A particle in a dodecomino

· A · · ·
B C D · ·
E F G · ·
H I J K L

A to L are unit squares. Bound the lowest eigenvalue λ of the continuum −∇² in the lettered region, with ψ = 0 on its walls. How is the kinetic energy shared between the directions?

Bounds, including the ranges in percent, are rounded outwards (lower ones down, upper ones up). Gaps and those ranges come from the printed bounds.

Enlarging the region lowers λ, so the enclosing 5×4 box gives λ ≥ π²(1/25 + 1/16) ≥ 1.011. Rounding it into a disc of the same area 12 also lowers it (Faber–Krahn), so λ ≥ 2.4048²π/12 ≥ 1.514. Along a wall-to-wall chord of length ℓ, the kinetic energy is at least π²/ℓ² per unit probability. Summed over the axis-parallel chords through a point, 1/ℓ² is 1/25 + 1/16 = 41/400 in I; 1/25 + 1/9 = 34/225 in H and J; 1/16 + 1/9 = 25/144 in C and F; 1/9 + 1/9 = 2/9 in B, D, E and G; 1/25 + 1 = 26/25 in K and L; 1/16 + 1 = 17/16 in A. So λ ≥ 41π²/400 ≥ 1.011.

The inscribed 3×3 rectangle BCDEFGHIJ gives λ ≤ 2π²/9 ≤ 2.194. A better trial state mixes the normalized ground states of three rectangles, each extended by zero: u₁ on BCDEFGHIJ (3×3, level 2.194), u₂ on HIJKL (5×1, level 10.27) and u₃ on ACFI (1×4, level 10.49). Where they overlap, (∫uᵢuⱼ, ∫∇uᵢ·∇uⱼ) is (0.262, 0.392) for u₁u₂; (0.638, 1.10) for u₁u₃; (0.109, 0.111) for u₂u₃. These are rounded to the safe side, and ψ = 50u₁ + u₂ + 2u₃ has ∫ψ² ≥ 2659.236 and ∫|∇ψ|² ≤ 5796.874, so λ ≤ 2.180.

Hersch's method gives each shared edge its own number p, and adds p∫ψ² over that edge to the energy on one side and −p∫ψ² on the other, which changes nothing in total. Each square then separates into intervals with these Robin coefficients at their ends (∞ at walls), and λ is at least the lowest square's level. The table gives each interval's two coefficients and its ground state, with rounded constants and coordinates measured within the square, and adds up the exact levels, each rounded down.

square | x ends: ground state | y ends: ground state | level ≥
A | (∞, ∞): sin(πx) | (−2.81, ∞): sinh(2.79(1−y)) | 9.869 − 7.778 = 2.091
B | (∞, −0.84): sin(0.682x) | (−0.41, ∞): sin(1.26(1−y)) | 0.464 + 1.575 = 2.039
C | (0.84, 0.83): cos(1.21x − 0.61) | (−0.46, 2.81): sin(0.763(1−y) + 0.27) | 1.461 + 0.582 = 2.043
D | (−0.83, ∞): sin(0.702(1−x)) | (−0.42, ∞): sin(1.25(1−y)) | 0.492 + 1.551 = 2.043
E | (∞, −0.61): sin(1.04x) | (0.64, 0.41): cos(0.977y − 0.58) | 1.082 + 0.954 = 2.036
F | (0.61, 0.53): cos(1.02x − 0.54) | (0.64, 0.46): cos(1.00y − 0.57) | 1.038 + 1.000 = 2.038
G | (−0.53, ∞): sin(1.13(1−x)) | (0.4, 0.42): cos(0.876y − 0.43) | 1.284 + 0.766 = 2.050
H | (∞, −0.62): sin(1.03x) | (∞, −0.64): sin(1.00y) | 1.057 + 1.005 = 2.062
I | (0.62, 0.52): cos(1.02x − 0.55) | (∞, −0.64): sin(1.00y) | 1.037 + 1.005 = 2.042
J | (−0.52, 2.79): sin(0.678(1−x) + 0.24) | (∞, −0.4): sin(1.26y) | 0.459 + 1.598 = 2.057
K | (−2.79, 2.81): sinh(2.79(1−x) + 2.8) | (∞, ∞): sin(πy) | −7.784 + 9.869 = 2.085
L | (−2.81, ∞): sinh(2.79(1−x)) | (∞, ∞): sin(πy) | −7.778 + 9.869 = 2.091

Hence λ ≥ 2.036, set by E. Subdividing tightens this. Each row below uses the optimal p on its grid for the lower bound, and Rayleigh–Ritz with piecewise biquadratic functions for the upper one. Graded parts grow as 1:3:5:… from both ends.

parts per side | numbers p | functions | lower | upper | gap/upper | time
1 | 15 | 31 | 2.043 | 2.107 | 3.0% | 7 ms
2 equal | 78 | 157 | 2.057 | 2.097 | 1.9% | 20 ms
4 equal | 348 | 697 | 2.074 | 2.093 | 0.91% | 40 ms
8 equal | 1464 | 2929 | 2.0829 | 2.0916 | 0.42% | 0.1 s
8 graded | 1464 | 2929 | 2.0868 | 2.0908 | 0.19% | 0.2 s
16 graded | 6000 | 12001 | 2.0895 | 2.0907 | 0.057% | 0.9 s

The certificate's 2.036 closes 91% of the gap between Faber–Krahn's 1.514 and the upper bound 2.0907.

Let T be the ground state's kinetic energy along the x axis. Multiplying that term by t is the same as dividing lengths along the axis by √t, and the new level is at most 2.0907 + (t − 1)T.

t | lower | upper | hence
0.25 | 1.2047 | 1.2068 | T ≤ 1.19
0.64 | 1.6834 | 1.6854 | T ≤ 1.14
0.81 | 1.8769 | 1.8789 | T ≤ 1.13
1.21 | 2.3193 | 2.3214 | T ≥ 1.08
1.44 | 2.5688 | 2.5710 | T ≥ 1.08
4 | 5.2210 | 5.2256 | T ≥ 1.04

With 2.0895 ≤ λ ≤ 2.0907, T is 51% to 55% of λ along x (the best trial state has 52.9%).